Two biased qubits with ZZ coupling, and one mode with longitudinal coupling

With Pauli matrices X, Y, Z and an untruncated oscillator a, in units of a's quantum,
H = 0.25(X₁ + X₂) + 0.5(Z₁ + Z₂) + Z₁Z₂ + a†a + 0.6(Z₁ + Z₂)(a + a†).
Bound the ground energy E from below, by sums of squares and by constraints on the ground state's moments.

Bounds are rounded outwards (lower ones down, upper ones up). Gaps and percentages come from the printed numbers, unless stated otherwise.

H is real and commutes with the relabelling (2 → 1, 1 → 2). A Ritz state with up to 16 quanta gives E ≤ −1.5484714, which is S ≈ 0.400 below the uncoupled level at −1.1485. Dropping the square A†A with A = 0.6(Z₁ + Z₂) + a leaves −0.72 + 0.25(X₁ + X₂) + 0.5(Z₁ + Z₂) + 0.28Z₁Z₂, so E ≥ −1.6505, a gap of 0.26 S.

Any other squares A†A may be dropped too, if what remains acts on the qubits alone. Letting A combine a, a† and qubit operators of the same symmetry gives −1.5621, closing 87% of that gap. Further terms in A, the best pair first, with the runners-up in brackets:
Z₁Z₂a and Z₁Z₂a†: −1.5574, 91% closed (in their place, the pair with X₁X₂a would reach about −1.5595 and that with Y₁Y₂a −1.5619).
X₁X₂a and X₁X₂a†: −1.5571, 92% closed (in their place, the pair with Y₁Y₂a would reach about −1.5571 and that with (Z₁a + Z₂a) −1.5574).
(i(Y₁a + Y₂a)) and (i(Y₁a† + Y₂a†)): −1.54936, 99% closed (in their place, the pair with (X₁Z₂a + Z₁X₂a) would reach about −1.54936 and that with (X₁a + X₂a) −1.54953).

Pruned and rounded, such a certificate is H = R + Σ Qᵢⱼvᵢ†vⱼ, with Q positive semidefinite and given by its lower triangle:
v = (i(Y₁ + Y₂), Z₁ + Z₂, X₁X₂, X₁Z₂ + Z₁X₂, Y₁Y₂, a, a†, Z₁Z₂a, Z₁Z₂a†),
Q = [0.018; 0.033, 0.361; 0.026, 0, 0.062; −0.011, 0.033, −0.026, 0.018; 0.026, 0, 0.061, −0.026, 0.062; 0.028, 0.3, −0.051, 0.028, −0.051, 0.445; 0.028, 0, 0.051, −0.028, 0.051, 0, 0.055; 0.028, 0.3, 0.051, 0.028, 0.051, 0.055, 0, 0.445; −0.028, 0, −0.051, 0.028, −0.051, 0, −0.055, 0, 0.055].
Expanding reproduces H's terms with oscillators, here up to adjoints and relabelling:
Z₁a: 0.3 + 0.3 = 0.6
a†a: 0.445 + 0.055 + 0.445 + 0.055 = 1
iY₁a: −0.028 + 0.028 − 0.028 + 0.028 = 0
X₁X₂a: −0.051 + 0.051 − 0.051 + 0.051 = 0
X₁Z₂a: 0.028 − 0.028 + 0.028 − 0.028 = 0
Y₁Y₂a: −0.051 + 0.051 − 0.051 + 0.051 = 0
Z₁Z₂a†a: 2·0.055 − 2·0.055 = 0
What remains is R = −1.028 + 0.118(X₁ + X₂) + 0.5(Z₁ + Z₂) + 0.044X₁X₂ + 0.104(X₁Z₂ + Z₁X₂) − 0.072Y₁Y₂ + 0.466Z₁Z₂, whose lowest eigenvalue gives E ≥ −1.572. This short version closes 77% of the first gap.

Allowing every A that is linear in the oscillator is the same as minimizing ⟨H⟩ over moments of degree 2 with all ⟨A†A⟩ ≥ 0, and gives −1.54913. An eigenstate also has ⟨[H, O]⟩ = 0, which that optimum violates. Of the most violated cases, these four gain most, with shares from unrounded bounds:
[H, X₁a] = 0.6iY₁ − 0.6X₁Z₂ − X₁a + iY₁a + 2iY₁Z₂a + 1.2i(Y₁a² + Y₁a†a) has the mean 0.011. Imposed alone, it closes 9.7% of what is left.
[H, X₁X₂a] = 0.6i(X₁Y₂ + Y₁X₂) − X₁X₂a + i(X₁Y₂a + Y₁X₂a) + 1.2i(X₁Y₂a² + X₁Y₂a†a + Y₁X₂a² + Y₁X₂a†a) has the mean 0.019. Imposed alone, it closes 6.5% of what is left.
[H, Z₁Z₂a] = −0.6(Z₁ + Z₂) − 0.5i(Y₁Z₂a + Z₁Y₂a) − Z₁Z₂a has the mean −0.0062. Imposed alone, it closes 4.0% of what is left.
[H, Y₁Y₂a] = −0.6i(X₁Y₂ + Y₁X₂) − i(X₁Y₂a + Y₁X₂a) − Y₁Y₂a + 0.5i(Y₁Z₂a + Z₁Y₂a) − 1.2i(X₁Y₂a² + X₁Y₂a†a + Y₁X₂a² + Y₁X₂a†a) has the mean −0.013. Imposed alone, it closes 3.2% of what is left.
A ground state has ⟨O†[H, O]⟩ ≥ 0 as well, since O cannot lower its energy. One case limits the fourth moment:
O = a²: ⟨1.2(Z₁a†²a + Z₂a†²a) + 2a†²a²⟩ ≤ 0.

In the table O runs over the products whose commutator fits the degree, and ⟨Oᵢ†[H, Oⱼ]⟩ is a positive matrix.
constraints | moments | lower bound | gap/S | time
degree 2: squares | 33 | −1.54913 | 0.0016 | 20 ms
and [H, O] | 33 | −1.54876 | 7.2e-4 | 20 ms
and O†[H, O] | 33 | −1.54866 | 4.7e-4 | 60 ms
degree 4: squares alone | 80 | −1.54913 | 0.0016 | 50 ms
and O†[H, O] for O = a² | 80 | −1.548520 | 1.2e-4 | 40 ms
and [H, O] | 80 | −1.548497 | 6.4e-5 | 40 ms
and O†[H, O] | 80 | −1.5484728* | 3.5e-6 | 0.3 s
*Proved, but the solver was too inaccurate to tell whether these constraints give more.
Squares of degree 4 alone gain nothing, as their quartic terms cannot cancel. The solver's residuals are bounded with the ground state's ‖aᵏψ‖ ≤ 1.2ᵏ, which follows from taking those powers for O. Maximizing ⟨H⟩ under the last row's constraints gives E ≤ −1.5484706 with no trial state.

With ⟨H⟩ held below the Ritz bound, the sixth row encloses these moments of the equal mixture of ground states:
moment | first row's optimum (uncertified) | proved
⟨X₁⟩ | −0.410 | [−0.4096, −0.4094]
⟨Z₁⟩ | −0.857 | [−0.8589, −0.8587]
⟨Z₁Z₂⟩ | 0.718 | [0.7223, 0.7227]
⟨Z₁a⟩ | −0.972 | [−0.9734, −0.9731]
⟨a²⟩ | 1.166 | [1.1677, 1.1681]
⟨a†a⟩ | 1.128 | [1.1281, 1.1286]